A Delsarte–Yudin test of the tensor product of simplices with 5 and 8 vertices as a ground state of exp(−r²) on S²⁷

N = 40 classical particles lie on the unit sphere in ℝ²⁸, and r is the chord between two. The energy E sums exp(−r²) over all 780 pairs, and E₀ is its minimum. The candidate is the tensor products of unit vectors to the vertices of regular simplices of 5 and 8 points.

Bounds are rounded outwards (lower ones down, upper ones up). Unlike other decimals, differences from a bound (also as percentages) use its printed value, and shares of the slack are rounded so that they add up.

Inner products multiply. Changing a factor contributes −1/4 and −1/7 respectively, in 4 and 7 ways.

With t = x·y = 1 − r²/2, a pair has f(t) = exp(2t − 2). The zonal polynomials of S²⁷ are P₁ = t, P₂ = (28t² − 1)/27, P₃ = (10t³ − t)/9, P₄ = (320t⁴ − 60t² + 1)/261, P₅ = (1088t⁵ − 320t³ + 15t)/783, … Decimals are calculated from unrounded values, and then rounded.
t | partners n | f | P₂ | P₃ | P₄ | P₅
−1/4 | 4 | 0.082085 | 1/36 | 1/96 | −1/174 | 1/4176
−1/7 | 7 | 0.1017014 | −1/63 | 13/1029 | −73/208887 | −7141/4386627
1/28 | 28 | 0.1453557 | −1/28 | −43/10976 | 17/4802 | 179/268912
So E/N = ½ Σ n f = 2.555105. The candidate's structure factors S_k = 1 + Σ n P_k are S₁ = 0, S₂ = 0, S₃ = 50/49, S₄ = 10680/9947, S₅ = 70200/69629, so it's a 2-design. Any configuration's S_k are sums of squares, and for h = Σ c_k P_k,
2E/N = 40c₀ − h(1) + Σ n (f − h) + Σ_(k≥1) c_k S_k.
A bound needs h ≤ f and c₁, c₂, … ≥ 0.

Interpolating f at its own −1/4, −1/4, −1/7, −1/7, 1/28, 1/28 gives Newton coefficients 0.082085, 0.16417, 0.1765525, 0.1219643, 0.0670867, 0.02855678, and h = 0.1453183 + 0.2891494 P₁ + 0.27701 P₂ + 0.1698481 P₃ + 0.07218631 P₄ + 0.02055143 P₅. It proves E₀/N ≥ 2.4193, and misses the candidate by (c₃S₃ + c₄S₄ + c₅S₅)/2 ≈ 0.136.

In an ideal 2-design, the 39 partners would have Σt = −1, Σt² = 3/7. Radau quadrature puts them at −1 and the root of 133t + 2, that is at −1, −0.015, with weights 0.42, 38.58. Let h touch f nearby. The divided differences of f at −1, 0, 0 are
order 0: 0.01831564, 0.1353353, 0.1353353
order 1: 0.1170196, 0.2706706
order 2: 0.1536509
Newton's products expand as
t + 1 = 1 + P₁
(t + 1)t = 1/28 + P₁ + (27/28) P₂
So h = 0.1408228 + 0.2706706 P₁ + 0.1481634 P₂. The slack f − h = (t + 1)t² f⁽³⁾(ξ)/6 is nonnegative, like every derivative of f. Hence E₀/N ≥ (40c₀ − h(1))/2 ≈ (40 × 0.1408228 − 0.5596568)/2, and
2.5366 ≤ E₀/N ≤ 2.5552.

These bounds differ by 0.0186, which is 6.7% of the 0.279 saved over random positions. Of the slack, 52.1% comes from t = −1/4, 36.0% from t = −1/7 and 11.9% from t = 1/28. The candidate is not a ground state: numerical descent reaches a verified E/N ≤ 2.5482, which is below the candidate's E/N by 0.00691, or 37% of the gap. So 2.5366 ≤ E₀/N ≤ 2.5482.

Lower degrees give 2.507 (degree 1, contacts at −0.026).